Closed-walk bounds for the Kitaev model on the simplex-decorated hyperhoneycomb lattice, K = (3, 2, 2, 1)

Spins 1/2, with their three Pauli matrices Γ, sit on the infinite hyperhoneycomb lattice with every site replaced by a fully connected group of sites, one for each of its bonds. Its 3D cell has twelve sites (A1 to A8, B1 to B4), and B4(0,0,−1) is B4 shifted by (0,0,−1) cells. Each cell's 18 bonds form four symmetry classes:
class 1, K₁ = 3: A1–B1, A2–B2, A3–B1, A4–B3, A5–B3, A6–B4, A7–B2, A8–B4 (making three-site paths)
class 2, K₂ = 2: A1–A3, A2–A7, A4–A5, A6–A8 (making dimers)
class 3, K₃ = 2: B1–B3, B2–B4(0,0,−1) (making dimers)
class 4, K₄ = 1: A1–A2, A3–A7(0,1,0), A4–A6, A5–A8(−1,0,0) (making dimers)
A site uses a different Γ for each of its bonds in H = Σ K ΓᵢΓⱼ. Bound the ground-state energy per site, e, without assuming a flux sector.

Bounds are rounded outwards (lower ones down, upper ones up). Gaps come from the printed bounds.

Kitaev's mapping turns H into free Majorana fermions with conserved bond signs uᵢⱼ = −uⱼᵢ = ±1. For the best signs, e = −⟨|ε|⟩/2, averaged over the eigenvalues ε of Mᵢⱼ = iKuᵢⱼ. Row sums show |ε| ≤ 8. The moments μₙ = ⟨εⁿ⟩ count closed walks, and odd loops cancel against their reverses. Let w₁ be the mean product of iu around these loops, from −1 (π flux) to 1:
w₁: A1–A2–B2–B4(0,0,−1)–A8(0,0,−1)–A5(1,0,−1)–A4(1,0,−1)–A6(1,0,−1)–B4(1,0,−1)–B2(1,0,0)–A2(1,0,0)–A1(1,0,0)–B1(1,0,0)–B3(1,0,0)–A5(1,0,0)–A8–A6–A4–B3–B1, four 20-site loops a cell
With ΣK² = 14 at A1 and 22 at B1,
  μ₂ = 50/3
  μ₄ = 1378/3
  μ₆ = 41540/3
  μ₈ = 439366
  μ₁₀ = 43139140/3
  μ₁₂ = 1439007988/3
  μ₁₄ = 48596895712/3
  μ₁₆ = 1655302634962/3
  μ₁₈ = 56746405599476/3
  μ₂₀ = 651799850495156 + 5598720w₁

Cauchy–Schwarz gives e ≥ −√μ₂/2 ≥ −2.0413. An even polynomial that touches t = |ε| from above at 2 and 11/2 uses more:
  130196 + 46533t² − 1272t⁴ + 16t⁶ − 148500t = (t − 2)²(2t − 11)²(269 + 60t + 4t²) ≥ 0.
Averaging gives 148500⟨|ε|⟩ ≤ 1629062/3 for any flux. So e ≥ −814531/445500 > −1.8284.

For a trial sector, take u = 1 along each bond as listed, but −1 on A4–B3, A6–A8 and A3(0,0,1)–A7(0,1,1), repeated by (1,1,0), (1,0,−1) and (1,−1,0). Then w₁ = −1/2, and this sector has μ₄ = 1378/3 and μ₆ = 41540/3. Hölder's inequality gives e ≤ −√(μ₂³/μ₄)/2 ≤ −1.5873, and polynomials under |ε| of degree 8, 12, 16, 20 and 32 give −1.6638, −1.6773, −1.6996, −1.7180 and −1.7231. An uncertified band sum is −1.7327.

Any even polynomial above |ε| on [0, 8] bounds e from below once every loop is given its worst flux. A linear program picks one of each degree, and Sturm's theorem checks it. The last two columns describe the uncertified optimum.
degree | loop types | e ≥ | relative gap to −1.7231 | touches at t | w₁
2 | 0 | −2.0413 | 18% | 4.1 | –
4 | 0 | −1.9567 | 14% | 3.6, 8.0 | –
6 | 0 | −1.8279 | 6.1% | 1.9, 5.5 | –
8 | 0 | −1.8115 | 5.1% | 1.7, 5.4, 8.0 | –
10 | 0 | −1.7561 | 1.9% | 0.8, 4.2, 5.8 | –
12 | 0 | −1.7515 | 1.6% | 0.8, 4.2, 5.8, 8.0 | –
14 | 0 | −1.7437 | 1.2% | 0.7, 3.9, 5.2, 5.9 | –
16 | 0 | −1.7431 | 1.2% | 0.7, 3.9, 5.1, 5.9, 8.0 | –
18 | 0 | −1.7415 | 1.1% | 0.6, 3.5, 4.2, 5.6, 6.0 | –
20 | 1 | −1.7413 | 1.1% | 0.6, 3.3, 4.2, 5.5, 6.0, 8.0 | −1

The best lower bound is the table's entry for degree 20, from a separate polynomial that isn't printed. So −1.7413 ≤ e ≤ −1.7231. The 0.0182 between the bounds is too wide for this energy argument to fix the sign of w₁.